Choosing N-representability conditions beyond P, Q and G: one N–F σ bond and three lone pairs of the anion [NH-]F

The anion FHN⁻ (SMILES [NH-]F). It lies in the xy plane. Bond lengths in Å: N–F 1.52. We keep 8 electrons in 7 localized RHF/cc-pVDZ orbitals, and freeze the other 10. Filled in the mean field: 1 = σ(N–F), 2 = sp(N), 3 = p(F), 4 = pz(N). Empty: 5 = σ*(N–F), 6 = outer pz(N), 7 = outer π(N–F). Outer orbitals lie beyond the valence shells.

H = Σ h_pq E_pq + ½ Σ (pq|rs)(E_pq E_rs − δ_qr E_ps), where E_pq = a_p†a_q + b_p†b_q, and a and b annihilate up and down electrons. Our bounds are for this finite model, defined by these rounded integrals, with h_pq = h_qp, (pq|rs) = (qp|rs) = (rs|pq) and all others zero. Repulsion integrals under 10 were replaced by their mean field. All energies are in millihartree.
h11 = −4387, h22 = −3660, h33 = −3786, h44 = −3308, h55 = −3618, h66 = −2169, h77 = −2059, h12 = −197, h13 = −22, h15 = 100, h17 = −21, h23 = −41, h25 = −220, h27 = 308, h37 = 490, h46 = 668, h57 = −56
(11|11) = 830, (11|22) = 413, (11|33) = 720, (11|44) = 426, (11|55) = 628, (11|66) = 393, (11|77) = 549, (22|22) = 750, (22|33) = 300, (22|44) = 616, (22|55) = 590, (22|66) = 564, (22|77) = 417, (33|33) = 888, (33|44) = 311, (33|55) = 500, (33|66) = 296, (33|77) = 600, (44|44) = 648, (44|55) = 570, (44|66) = 582, (44|77) = 384, (55|55) = 690, (55|66) = 526, (55|77) = 481, (66|66) = 555, (66|77) = 366, (77|77) = 503
(12|12) = 19, (13|13) = 52, (14|14) = 11, (15|15) = 177, (17|17) = 17, (24|24) = 102, (25|25) = 79, (26|26) = 37, (27|27) = 51, (35|35) = 17, (37|37) = 126, (45|45) = 30, (46|46) = 138, (47|47) = 10, (56|56) = 18, (57|57) = 17, (67|67) = 20
(11|12) = 24, (11|15) = −147, (11|25) = 77, (11|27) = −19, (11|37) = −149, (11|46) = −72, (11|57) = 12, (22|13) = 11, (22|15) = 126, (22|17) = 10, (22|25) = −16, (22|27) = −116, (22|46) = −174, (22|57) = 15, (33|15) = −205, (33|25) = 57, (33|37) = −204, (33|46) = −24, (33|57) = 16, (44|12) = 15, (44|15) = 115, (44|27) = −83, (44|46) = −168, (55|12) = 22, (55|15) = 40, (55|25) = 39, (55|27) = −77, (55|37) = −76, (55|46) = −161, (66|12) = 13, (66|15) = 102, (66|27) = −79, (66|46) = −153, (77|13) = 10, (77|15) = −74, (77|25) = 31, (77|27) = −29, (77|37) = −105, (77|46) = −64, (77|57) = 17
(12|15) = 16, (12|25) = 35, (12|46) = −10, (13|17) = −13, (13|35) = −27, (13|57) = 19, (14|24) = 11, (14|45) = 17, (15|27) = −36, (15|37) = 87, (15|46) = −60, (17|35) = 12, (24|26) = −39, (24|45) = 16, (24|47) = −12, (24|56) = −14, (24|67) = 40, (25|37) = −11, (25|46) = −11, (26|45) = −10, (26|47) = 18, (26|67) = −15, (27|46) = 62, (35|57) = −10, (45|56) = −17

How cheaply can we bound the energy E of the lowest singlet to within 3? The variational 2-RDM (two-electron reduced density matrix) lower bound, or bootstrap, is a semidefinite program. Its unknowns are the one- and two-body moments (expectation values), and it minimizes ⟨H⟩ under conditions that the true state meets. The moments that it finds, the minimizer, need not be those of any state. They can be taken real, and averaged over spin rotations and the changes of orbitals' signs that leave H unchanged. We start with the sum rules ⟨N⟩ = 8, ⟨E_pq N⟩ = 8⟨E_pq⟩ and ⟨S²⟩ = 0, and with ⟨O†O⟩ ≥ 0 for every O that removes two electrons (the P condition), adds two (Q) or moves one (G). At each step we try further conditions, going on to larger ones, up to a limit, if none gains much. We shortlist them by their results, and from that list keep the cheapest that meets the target, or else the cheapest that gains at least three quarters as much as the best.

For orbital 1, say, α1 = a1†a1, β1 = b1†b1, α1′ = 1 − α1, n1 = E11, m1 = 2 − n1, S1 is its spin, and z1, s1 and d1 project on zero, single and double occupation. A configuration lists the number of electrons in each orbital. The upper bound comes from a truncated configuration-interaction (CI) trial state, here CISD (up to two electrons moved from 2222000), at −16449.30. Its main configurations, with their weights rounded down, are 2222000 97.0%, 0222200 0.93%, 2220020 0.40%, 1212101 0.31%, 2022200 0.29%, 1221110 0.23%. We build several such states with the help of full CI, which is affordable here, and pick one with a small error. Full CI also guides the search, by showing how much is left to gain. Numbers are computed in floating point unless they are called proved. Proved bounds are rounded outwards. Unproved energies and gains can be off by 1 in their last digit, as we round them so that they add up. Working uses the printed numbers, an expectation value given without working uses the unrounded moments, and a 0 may be a small number rounded.

Step 1. P, Q and G give −16459.47, which leaves a gap of 10.17. We show a few of the moments, rounded, in units of 10⁻⁴. We mostly pick ones that differ a lot from the trial state's, or that a test below depends on.
moment | meaning | trial state | minimizer
z2 | sp(N) empty | 33 | 59
m2m3 | holes in sp(N) times holes in p(F) | 2 | 137
m4n6 | holes in pz(N) times electrons in outer pz(N) | 200 | 267
n5n6 | electrons in σ*(N–F) times electrons in outer pz(N) | 26 | 174
n6n7 | electrons in outer pz(N) times electrons in outer π(N–F) | 13 | 121
S2·S6 | spin correlation of sp(N) and outer pz(N) | 2 | 13
E72E64 | electrons from sp(N) to outer π(N–F) and from pz(N) to outer pz(N) | −644 | −973
Against the trial state, the minimizer changes the terms of H that move no electrons by +13.8. Among the others, it saves most on moving two electrons from sp(N) and pz(N) to outer pz(N) and outer π(N–F) (−4.8), then a pair from p(F) to outer π(N–F) (−4.5), then a pair from σ(N–F) to σ*(N–F) (−3.0).
With K = n5 + n6 + n7 electrons excited, ⟨K(K − 1)⟩/⟨K⟩ would be 1 for double excitations alone. It is 0.97 in the trial state and 1.84 in the minimizer, whose excitations come in larger bunches.

To find the numbered tests, we scan thousands of simple inequalities at the minimizer, and pick a few that it breaks, favouring short ones with a large estimated gain.

(1) W = S2·S4 − 3 S2·S6 vanishes unless sp(N) has an unpaired electron. If only orbital 4 has one too, W ≥ −¾, and if only 6 has, W ≥ −¾. If both have, W is −½ in the quartet and ½ ± ½√13 in the doublets. So, rounding down, W ≥ −(11/8) s2.
⟨(11/8) s2 + S2·S4 − 3 S2·S6⟩ = (11/8)(16) + (−15) − 3(13) = −32, which is impossible. The trial state gives 26.2. Mixing in 32/58.2 ≈ 55% of the trial state would repair it, so alone it can close at most that much of the gap.

(2) An odd number of electrons in pz(N), outer pz(N) and outer π(N–F) leaves a net spin. With Y = m4 − n6 + n7 − 1 and T = S4 + S6 − S7, Y + 2Tz is odd, so its square is at least 1, and averaging over rotations gives 3Y² + 4T² ≥ 3.
⟨Y²⟩ = ⟨1 − m4 + 3 n6 − n7 + 2 z4 + 2 d6 + 2 d7 − 2 m4n6 + 2 m4n7 − 2 n6n7⟩ = 10000 − 195 + 3(162) − 110 + 2(68) + 2(56) + 2(36) − 2(267) + 2(48) − 2(121) = 9821
⟨T²⟩ = ⟨¾ s4 + ¾ s6 + ¾ s7 + 2 S4·S6 − 2 S4·S7 − 2 S6·S7⟩ = ¾(59) + ¾(51) + ¾(38) + 2(−38) − 2(7) − 2(−2) = 25
⟨3Y² + 4T² − 3⟩ = 3(9821) + 4(25) − 30000 = −437, which is impossible. The trial state gives 83.

Erdahl's T1 condition is ⟨O†O + OO†⟩ ≥ 0 for any sum O of products of three annihilators. The three-body terms cancel. T2 is like T1, but for products of a creator followed by two annihilators. T2′ extends T2 by letting each of its two squares add its own single annihilators, on any of the same orbitals, to O. Braces limit O to some orbitals. Three sets in braces give the orbitals for each of O's three factors. Doublet or quartet limits O to that spin. We can ask that a few orbitals have a positive reduced density matrix, with only the electron numbers and spins that the other orbitals can complete. Its higher moments are new unknowns, shared with any other condition on those orbitals.
A condition's cost is its number of Lagrange multipliers: one for an equation or inequality, and r(r + 1)/2 for each spin block with r rows, which makes 3724 for P, Q and G. Its least eigenvalue is that of its matrix at the current minimizer, in the moments' units, with a row for each distinct product of operators. Its gain is the rise in the bound when we add it and solve again. A density matrix has a row for each allowed state. Higher moments are chosen to make the least eigenvalue as large as possible, even where kept conditions share them.
To search for good orbitals for a type of condition, we estimate the gains of many choices, solve with up to three of the most promising, and list the best. Other candidates may just take the orbitals of a numbered test. In all we solve with 18 conditions, and list 8.
condition | cost | least eigenvalue | gain
(1) alone | 1 | – | 0.16
quartet T1 on {2,3,4,6,7} | 55 | −20 | 2.27
density matrix of {2,4,6} | 105 | −1.2 | 1.10
(2) for every choice of orbitals | 105 | – | 0.65
T1 on {2,6}{3,6}{4,7} | 126 | −26 | 2.00
T2 on {1,2,4,7}†{2,6}{4,6} | 484 | −31 | 2.26
T2′ on {2,7}†{2,6}{2,4,6,7} | 583 | −28 | 2.02
doublet T2 on {2,7}†{2,5,6}{4,6,7} | 595 | −27 | 2.12
We keep quartet T1 on {2,3,4,6,7}, and the gap falls to 7.90.

Step 2. The unit is now 10⁻⁵.
moment | meaning | trial state | minimizer
m2m3 | holes in sp(N) times holes in p(F) | 16 | 965
m4n6 | holes in pz(N) times electrons in outer pz(N) | 2003 | 2657
n5n6 | electrons in σ*(N–F) times electrons in outer pz(N) | 257 | 1536
n6n7 | electrons in outer pz(N) times electrons in outer π(N–F) | 127 | 962
E72E64 | electrons from sp(N) to outer π(N–F) and from pz(N) to outer pz(N) | −6439 | −8922
⟨K(K − 1)⟩/⟨K⟩ is 1.78, against 0.97 in the trial state.

(3) An odd number of electrons in pz(N), outer pz(N) and outer π(N–F) leaves a net spin. With Y = m4 − n6 + n7 − 1 and T = S4 + S6 + S7, Y + 2Tz is odd, so 3Y² + 4T² ≥ 3.
⟨Y²⟩ = ⟨1 − m4 + 3 n6 − n7 + 2 z4 + 2 d6 + 2 d7 − 2 m4n6 + 2 m4n7 − 2 n6n7⟩ = 100000 − 1707 + 3(1644) − 1061 + 2(647) + 2(523) + 2(349) − 2(2657) + 2(518) − 2(962) = 99000
⟨T²⟩ = ⟨¾ s4 + ¾ s6 + ¾ s7 + 2 S4·S6 + 2 S4·S7 + 2 S6·S7⟩ = ¾(413) + ¾(598) + ¾(364) + 2(−340) + 2(−1) + 2(−36) ≈ 277
⟨3Y² + 4T² − 3⟩ = 3(99000) + 4(277) − 300000 = −1892, which is impossible. The trial state gives 538. So alone it can close at most 1892/2430 ≈ 78% of the gap.

(4) This tests the amplitude for moving an electron from sp(N) to σ*(N–F) with the T1 operators u = a2a4a6 and v = a4a5a6, writing (u,v) for ⟨u†v + vu†⟩.
(u,u) = ⟨α2α4α6 + α2′α4′α6′⟩ = ⟨½ n6 + ¼ m2m4 − ¼ m2n6 − ¼ m4n6 + ⅓ S2·S4 + ⅓ S2·S6 + ⅓ S4·S6⟩ = ½(1644) + ¼(827) − ¼(1025) − ¼(2657) + ⅓(−91) + ⅓(108) + ⅓(−340) ≈ 0.6
(v,v) = ⟨α4α5α6 + α4′α5′α6′⟩ = ⟨½ m4 − ¼ m4n5 − ¼ m4n6 + ¼ n5n6 + ⅓ S4·S5 + ⅓ S4·S6 + ⅓ S5·S6⟩ = ½(1707) − ¼(1947) − ¼(2657) + ¼(1536) + ⅓(99) + ⅓(−340) + ⅓(−109) ≈ −30, which is already impossible
(u,v) = ⟨a5†a2α4′ − a5†a2α6⟩ = ⟨⅙ E52m4 − ⅙ E52n6 + ⅙ E54E42 + ⅙ E62E56⟩ = ⅙(−153) − ⅙(−62) + ⅙(−171) + ⅙(120) ≈ −23.7
For O = u + v, (O,O) = 0.6 + (−30) + 2(−23.7) ≈ −77, which is impossible. The trial state gives 7.2.

We solve with 25 conditions, and list 12.
condition | cost | least eigenvalue | gain
(3) alone | 1 | – | 0.10
(4) with any coefficients | 3 | −43 | 0.09
(3) for every choice of orbitals | 105 | – | 0.10
doublet T2 on {2,7}†{4,6}{2,4,6} | 136 | −123 | 0.41
T1 on {2,4,5,6} | 220 | −84 | 0.37
density matrices of {2,3,5}, {2,4,6} and {4,6,7} | 315 | −18 | 0.85
density matrices of {1,2,6}, {2,3,5}, {2,4,6} and {4,6,7} | 420 | −18 | 0.99
T2 on {1,2,4,7}†{2,6}{4,6} | 484 | −147 | 0.85
T2′ on {2,7}†{4,6}{2,6,7} | 520 | −185 | 0.72
T1 on {1,2,3,5,7} | 875 | −205 | 0.89
T2′ on {1,2,4,5,7}†{2,6}{4,6} | 1248 | −159 | 1.00
T2 on {2,4,7}†{4,6}{2,5,6,7} | 1266 | −209 | 1.21
We keep the density matrices of {1,2,6}, {2,3,5}, {2,4,6} and {4,6,7}, and the gap falls to 6.91.

Step 3. The unit is now 10⁻⁴.
moment | meaning | trial state | minimizer
n5 | electrons in σ*(N–F) | 363 | 453
m4n5 | holes in pz(N) times electrons in σ*(N–F) | 73 | 208
m4n6 | holes in pz(N) times electrons in outer pz(N) | 200 | 258
E51² | a pair from σ(N–F) to σ*(N–F) | −1905 | −2078
E73² | a pair from p(F) to outer π(N–F) | −725 | −955
⟨K(K − 1)⟩/⟨K⟩ is 1.64, against 0.97 in the trial state.

(5) An odd number of electrons in pz(N), σ*(N–F) and outer pz(N) leaves a net spin. With Y = m4 − n5 − n6 + 1 and T = S4 + S5 + S6, Y + 2Tz is odd, so 3Y² + 4T² ≥ 3.
⟨Y²⟩ = ⟨1 + 3 m4 − n5 − n6 + 2 z4 + 2 d5 + 2 d6 − 2 m4n5 − 2 m4n6 + 2 n5n6⟩ = 10000 + 3(180) − 453 − 162 + 2(67) + 2(186) + 2(58) − 2(208) − 2(258) + 2(130) = 9875
⟨T²⟩ = ⟨¾ s4 + ¾ s5 + ¾ s6 + 2 S4·S5 + 2 S4·S6 + 2 S5·S6⟩ = ¾(46) + ¾(80) + ¾(45) + 2(11) + 2(−31) + 2(−7) ≈ 74
⟨3Y² + 4T² − 3⟩ = 3(9875) + 4(74) − 30000 = −79, which is impossible. The trial state gives 16.9. So alone it can close at most 79/95.9 ≈ 82% of the gap.

We solve with 27 conditions, and list 12. From a long list like this one we also drop some at random, but never the best of all.
condition | cost | least eigenvalue | gain
(5) alone | 1 | – | 0.03
(5) for every choice of orbitals | 35 | – | 0.03
T1 on {6}{4,6}{1,2,5,7} | 88 | −16 | 0.37
T1 on {2,4,5,6} | 220 | −15 | 0.26
density matrices of {1,3,7}, {1,4,6}, {1,5,7} and {3,4,7} | 420 | −0.62 | 0.13
quartet T1 | 630 | −8.3 | 0.66
T2 on {2,4,7}†{4,6}{2,5,6,7} | 1266 | −12 | 0.38
T2 on {1,2,5,7}†{4,6}{2,5,7} | 1476 | −16 | 0.57
T1 on {1,2,4,5,6,7} | 2695 | −21 | 0.81
T2 on {1,2,4,6,7}†{2,4}{2,5,6,7} | 3480 | −11 | 0.55
all of T1 | 6958 | −26 | 1.77
T2 on {1,2,4,5,6}†{1,2,4}{4,5,6,7} | 8210 | −21 | 0.63
We keep all of T1, and the gap falls to 5.14.

Step 4.
moment | meaning | trial state | minimizer
n5 | electrons in σ*(N–F) | 363 | 446
z2 | sp(N) empty | 33 | 41
m4n5 | holes in pz(N) times electrons in σ*(N–F) | 73 | 174
E51² | a pair from σ(N–F) to σ*(N–F) | −1905 | −2061
E72E46 | electrons from sp(N) to outer π(N–F) and from outer pz(N) to pz(N) | 76 | 96
Against the trial state, the minimizer changes the terms of H that move no electrons by +10.0. Among the others, it saves most on moving a pair from σ(N–F) to σ*(N–F) (−2.8), then two electrons from sp(N) and pz(N) to outer pz(N) and outer π(N–F) (−2.1), then a pair from p(F) to outer π(N–F) (−1.9).
⟨K(K − 1)⟩/⟨K⟩ is 1.39, against 0.97 in the trial state.

(6) This tests the amplitude for moving two electrons from sp(N) and outer pz(N) to pz(N) and outer π(N–F) with the T2 operators u = b2†a2a4, v = b7†a2a6 and w = b1†a2a4.
(u,u) = ⟨α2β2′α4 + α2′β2α4′⟩ = ⟨½ m2 − z2 + ⅔ S2·S4⟩ = ½(107) − 41 + ⅔(−9) = 6.5
(v,v) = ⟨α2α6β7′ + α2′α6′β7⟩ = ⟨½ n6 − ¼ m2n6 + ¼ m2n7 − ¼ n6n7 + ⅓ S2·S6 + ⅓ S2·S7 + ⅓ S6·S7⟩ = ½(149) − ¼(42) + ¼(62) − ¼(35) + ⅓(3) + ⅓(−12) + ⅓(−8) ≈ 65
(w,w) = ⟨β1′α2α4 + β1α2′α4′⟩ = ⟨½ m1 − ¼ m1m2 − ¼ m1m4 + ¼ m2m4 + ⅓ S1·S2 + ⅓ S1·S4 + ⅓ S2·S4⟩ = ½(313) − ¼(21) − ¼(59) + ¼(38) + ⅓(−5) + ⅓(−5) + ⅓(−9) ≈ 140
(u,v) = ⟨−a4†b7†b2a6⟩ = ⟨−⅙ E42E76 − ⅓ E72E46⟩ = −⅙(−80) − ⅓(96) ≈ −18.7
(u,w) = ⟨−b2†b1 + b2†b1α2′ + b2†b1α4′⟩ = ⟨−½ E21 + ½ m2E21 + ⅓ E21m4 − ⅙ E24E41⟩ = −½(66) + ½(21) + ⅓(2) − ⅙(5) ≈ −22.7
(v,w) = ⟨−a4†b7†b1a6⟩ = ⟨−⅙ E41E76 − ⅓ E71E46⟩ = −⅙(0) − ⅓(−3) = 1
For O = 7u + 2v + w, (O,O) = 49(6.5) + 4(65) + 140 + 28(−18.7) + 14(−22.7) + 4(1) ≈ −119, which is impossible. The trial state gives 128. So alone it can close at most 119/247 ≈ 48% of the gap.

We solve with 8 conditions, and list 6.
condition | cost | least eigenvalue | gain
(6) alone | 1 | – | 0.04
(6) with any coefficients | 6 | −2.2 | 0.04
density matrices of {2,4,6,7} and {3,4,6,7} | 1804 | −0.20 | 0.48
T2 on {1,2,3,4,5,7}†{2,3}{2,5,7} | 2676 | −3.3 | 0.09
T1 on {1,2,4,5,6,7} | 2695 | 0.11 | 0.00
T2′ on {1,2,3,5,7}†{2,3,7}{1,2,3,5,7} | 7705 | −10 | 0.91
The last addition has cut the gain of T1 on {1,2,4,5,6,7} from 0.81 to 0.00. We keep T2′ on {1,2,3,5,7}†{2,3,7}{1,2,3,5,7}, and the gap falls to 4.23.

Step 5.
moment | meaning | trial state | minimizer
n5 | electrons in σ*(N–F) | 363 | 435
m4n5 | holes in pz(N) times electrons in σ*(N–F) | 73 | 151
n5n6 | electrons in σ*(N–F) times electrons in outer pz(N) | 26 | 86
E51² | a pair from σ(N–F) to σ*(N–F) | −1905 | −2034
E62E74 | electrons from sp(N) to outer pz(N) and from pz(N) to outer π(N–F) | 94 | −97
⟨K(K − 1)⟩/⟨K⟩ is 1.31, against 0.97 in the trial state.

We solve with 8 conditions, and list 7.
condition | cost | least eigenvalue | gain
quartet T1 | 630 | 0 | 0.00
density matrices of {2,4,6,7} and {3,4,6,7} | 1804 | −0.18 | 0.34
density matrices of {1,2,5,6} and {2,4,6,7} | 1804 | −0.14 | 0.30
T2 on {2,5,6,7}†{2,4,6}{4,6,7} | 1896 | −2.4 | 0.07
quartet T2 | 10878 | −5.8 | 0.39
T2 on {1,2,4,5,6,7}†{4,5,6,7}{1,2,4,5,6} | 20961 | −7.4 | 0.35
T2′ on {1,2,4,5,6,7} | 30201 | −11 | 1.04
We keep T2′ on {1,2,4,5,6,7}, and the gap falls to 3.19.

Step 6.
moment | meaning | trial state | minimizer
d5 | σ*(N–F) doubly occupied | 141 | 169
m1 | holes in σ(N–F) | 270 | 306
n5 | electrons in σ*(N–F) | 363 | 424
E51² | a pair from σ(N–F) to σ*(N–F) | −1905 | −2029
E51E73 | electrons from σ(N–F) to σ*(N–F) and from p(F) to outer π(N–F) | −1080 | −1163
⟨K(K − 1)⟩/⟨K⟩ is 1.12, against 0.97 in the trial state.

condition | cost | least eigenvalue | gain
quartet T1 | 630 | 0 | 0.00
quartet T2 | 10878 | −1.2 | 0.03
T2′ on {1,3,5,6,7}†{1,2,3,7}{1,2,3,4,5,6,7} | 27100 | −3.5 | 0.60
We keep T2′ on {1,3,5,6,7}†{1,2,3,7}{1,2,3,4,5,6,7}, and the gap falls to 2.59.

These six additions cost 72439, and meet the target. Leaving out each addition in turn would lose 0.00, 0.00, 0.01, 0.00, 0.55 and 0.60. So T2′ on {1,2,3,5,7}†{2,3,7}{1,2,3,5,7}, the costliest that the target can spare, could now be dropped, which would save 7705 and leave a gap of 2.59. For comparison, P, Q and G would leave 5.31 with all of T1 at a cost of 6958, or 2.15 with all of T2′ at a cost of 74781.

For the conditions that we kept, the Lagrange multipliers write H as a constant plus terms with nonnegative expectation values (a sum-of-squares certificate, too long to print). Rounding them and the trial state, checking in exact arithmetic and rounding the result outwards proves −16451.89 ≤ E ≤ −16449.30.
Evaluating the certificate in the trial state shows where the remaining gap is, rounded so as to add up: 0.02 in P, 0.15 in Q, 0.42 in G, 0.04 in all of T1, 0.06 in T2′ on {1,2,3,5,7}†{2,3,7}{1,2,3,5,7}, 0.73 in T2′ on {1,2,4,5,6,7} and 1.17 in T2′ on {1,3,5,6,7}†{1,2,3,7}{1,2,3,4,5,6,7}. The other conditions have under 0.01 each. Full CI gives −16451.33, so 2.03 of the gap is the trial state's own error.